Frustrating spins 1/2 on a 9-site fragment of the kagome lattice

All 9 sites have spin s = 1/2. H = Σ J Sᵢ·Sⱼ over 11 bonds:
J = 1 on 1–3, 2–3, 3–6, 4–5, 5–6, 5–9, 6–7, 7–8
J = x on 1–2, 3–5, 4–9
As x rises from 0, bound the first point x* at which the ground state's total spin changes.

Bounds are rounded outwards (lower ones down, upper ones up), and the intercepts and slopes of the states' lines are rounded up. Percentages come from the printed bounds.

Write H = A + xB. For x ≤ 0, Lieb–Mattis applies to the sublattices {1,2,4,6,8,9} and {3,5,7}, of spins 6×1/2 = 3 and 3×1/2 = 3/2, so S = 3/2. Let E be the lowest energy with S = 3/2, and F that of the other 4 sectors. Certified diagonalization (<0.1 s) gives, at x = 0:
S | multiplets | energy ≥ | slope ⟨B⟩ ≤
1/2 | 42 | −3.209 | 0.497
3/2 | 48 | −3.361 | 0.614
5/2 | 27 | −2.087 | 0.665
7/2 | 8 | −0.434 | 0.751
9/2 | 1 | 1.999 | 0.751

Split B into solvable pieces:
  S₁·S₂ ≥ −(1/2)×(1/2 + 1) = −0.75; likewise S₄·S₉
  S₃·S₅ ≥ −(1/2)×(1/2 + 1) = −0.75
So B ≥ −2×0.75 − 0.75 = −2.25. By Weyl, F ≥ −3.209 − 2.25x while E's state at x = 0 gives E ≤ −3.36 + 0.614x, so x* ≥ 0.151/2.864 ≥ 0.0527.

E and F are concave, so they lie above their chords and below their states' lines ⟨A⟩ + x⟨B⟩. The spin holds while one of E's lines is under F's chords, and has changed once one of F's lines is under E's chords. A coarse scan first finds the spin changed at x = 1, so start there.
x = 1: E ≥ −2.812 with line −3.274 + 0.464x, and F ≥ −3.251 (S = 1/2) with line −0.999 − 2.249x.
  −3.36 + 0.614x minus F's chord is −0.151 at 0 and 0.505 at 1, so x* ≥ 1×0.151/0.656 ≥ 0.23.
  −0.999 − 2.249x minus E's chord is 2.362 at 0 and −0.436 at 1, so x* ≤ 1×2.362/2.798 ≤ 0.85.
x = 0.5: E ≥ −3.068 with line −3.343 + 0.554x, and F ≥ −2.98 (S = 1/2) with line −3.188 + 0.418x.
  [0, 0.5] is safe: at worst, at 0.5, −3.066 < −2.980.
  −3.343 + 0.554x minus F's chord is −0.086 at 0.5 and 0.462 at 1, so x* ≥ 0.5 + 0.5×0.086/0.548 ≥ 0.57.
x = 0.7: E ≥ −2.96 with line −3.324 + 0.522x, and F ≥ −2.984 (S = 1/2) with line −2.668 − 0.449x.
  −3.324 + 0.522x minus F's chord is −0.083 at 0.5 and 0.0254 at 0.7, so x* ≥ 0.5 + 0.2×0.083/0.1084 ≥ 0.653.
  −2.668 − 0.449x minus E's chord is 0.1755 at 0.5 and −0.0223 at 0.7, so x* ≤ 0.5 + 0.2×0.1755/0.1978 ≤ 0.678.
x = 0.67: E ≥ −2.9755 with line −3.328 + 0.5264x, and F ≥ −2.9699 (S = 1/2) with line −2.6739 − 0.4417x.
  [0.5, 0.67] is safe: at worst, at 0.67, −2.975 < −2.970.
  −3.328 + 0.5264x minus F's chord is −0.005412 at 0.67 and 0.02448 at 0.7, so x* ≥ 0.67 + 0.03×0.005412/0.029892 ≥ 0.6754.
  −2.6739 − 0.4417x minus E's chord is 0.005661 at 0.67 and −0.02309 at 0.7, so x* ≤ 0.67 + 0.03×0.005661/0.028751 ≤ 0.6760.

So 0.6754 ≤ x* ≤ 0.6760. The width is 0.089% of the lower end, and Weyl's bound reached 7.8% of that end. To first order in x, S = 1/2 would cross at (−3.209 + 3.361)/(0.614 − 0.497) ≈ 1.30. Classical spins start to cant near 0.500. Further diagonalization finds a ground state with S = 1/2 at x = 0.678, 1, 1.5, 2, 3, 5 and 10.